Hyperradial lower bounds for the N–N–N trimer, with and without a three-body force

Three point particles, N–N–N (N is a nucleon with a spin-averaged force), are at rest in the continuum with no orbital angular momentum, symmetric in their positions. They have ħ²/2m = 20.735, and the model potential
v(r) = 400 exp(−3.5r)/r − 164 exp(−1.1r)/r.
A three-body term W exp(−ρ²) depends on the hyperradius, ρ² = Σ|rᵢ − R|², where R is the centre of mass. Energies are in MeV and lengths in fm. Bound the ground-state energy E for W = −40, 0 and 10.

Bounds are rounded outwards (lower ones down, upper ones up), with Hall–Post levels rounded down and the K = 0 averages up. Gaps come from the printed numbers.

Pairs. With its coefficients rounded (the levels use them unrounded), an exact identity for the kinetic energy reads 27.65 (p₁₂² + p₁₃² + p₂₃²), with p₁₂ = (p₁ − p₂)/2 and likewise (Hall–Post). The pairs' lowest levels then give E ≥ 3 × (−3.270) = −9.810 for W ≥ 0, and a negative W can be added at its full depth.

The hyperradial bound. At fixed ρ, let U(ρ) be the lowest level of 20.735(ℒ² + 15/4)/ρ² + Σv, where the hyperangular Laplacian ℒ² is K(K + 4) on harmonics of degree K. Replacing that operator by U can only lower H, so E is above the lowest level of −20.735 d²/dρ² + U plus the three-body term. Truncating the harmonics would overestimate U. Instead, the harmonics left out lend their excess kinetic energy to the pairs, a share γ to each. With P the projector on those kept, v becomes the Schur complement [P(v + γ)⁻¹P]⁻¹ − γ, which underestimates U. Any fixed K fails far out. There one cuts a cap around each pair's collisions, with Neumann edges, and solves that pair alone, which holds for all larger ρ too. Below, the average over shapes is an uncertified overestimate of U, and the rest are lower bounds; a dash leaves it to the caps.
ρ | K = 0 average | K ≤ 6 | K ≤ 16 | K ≤ 36 | K ≤ 96 | caps
0.6 | 165.7 | 142.3 | 148.2 | 148.9 | 149.0 | −180.7
0.9 | −9.04 | −22.20 | −17.86 | −17.37 | −17.30 | −180.7
1.2 | −34.38 | −42.16 | −38.75 | −38.31 | −38.25 | −180.7
1.6 | −29.77 | −34.30 | −31.86 | −31.42 | −31.36 | −128.4
2.1 | −18.82 | −22.06 | −20.44 | −19.95 | −19.88 | −78.53
2.8 | −9.25 | – | −11.25 | −10.71 | −10.62 | −41.39
4 | −2.80 | – | −5.25 | −4.74 | −4.59 | −16.74
6 | −0.28 | – | −3.07 | −2.22 | −1.97 | −5.75
10 | 0.24 | – | – | −1.28 | −0.92 | −1.85
18 | 0.15 | – | – | – | −0.68 | −0.69
50 | 0.03 | – | – | – | – | −0.33
The well's bottom is at least −38.50, near ρ = 1.2. Concavity in v carries the bounds between grid points, and the radial problem uses a fine step function below them, or below the 15/4 term plus Σ min v where that is higher.

Lower bounds on E, each with its gap to the best upper bound (under Results), relative to that bound's size. Except for Hall–Post, a time covers only that row's new bounds on U, without the radial problem:
method | W = −40 | W = 0 | W = 10 | time
Hall–Post | −49.810 (371%) | −9.810 (20%) | −9.810 (28%) | 0.02 s
caps and min v | −99.0 (837%) | −94.2 (1052%) | −93.1 (1110%) | 10 s
K ≤ 6 | −24.3 (130%) | −23.4 (186%) | −23.3 (203%) | 2.5 s
K ≤ 16 | −11.35 (7.4%) | −8.987 (9.9%) | −8.516 (11%) | 3.7 s
K ≤ 36 | −10.85 (2.6%) | −8.446 (3.3%) | −7.963 (3.5%) | 5.5 s
K ≤ 96 | −10.76 (1.8%) | −8.354 (2.2%) | −7.869 (2.3%) | 17 s
At W = 0 the hyperradial bound passes Hall–Post at K ≤ 16.

Temple's bound is not used, as ⟨H²⟩ was not available in closed form. Upper bounds ⟨H⟩ come from sums of correlated Gaussians, each timed from an already tuned start:
W | Gaussians | ⟨H⟩ | time
−40 | 16 | −10.57 | 1.9 s
−40 | 48 | −10.57 | 14 s
0 | 16 | −8.177 | 1.8 s
0 | 48 | −8.178 | 13 s
10 | 16 | −7.693 | 0.9 s
10 | 48 | −7.694 | 13 s

Results. The deepest pair is in [−0.2948, −0.2947]. For W = −40, −10.76 ≤ E ≤ −10.57 (the trial state's rms ρ is 2.48); a function of ρ alone reaches −8.7. For W = 0, −8.354 ≤ E ≤ −8.178 (the trial state's rms ρ is 2.77); a function of ρ alone reaches −6.51. For W = 10, −7.869 ≤ E ≤ −7.694 (the trial state's rms ρ is 2.85); a function of ρ alone reaches −6.06.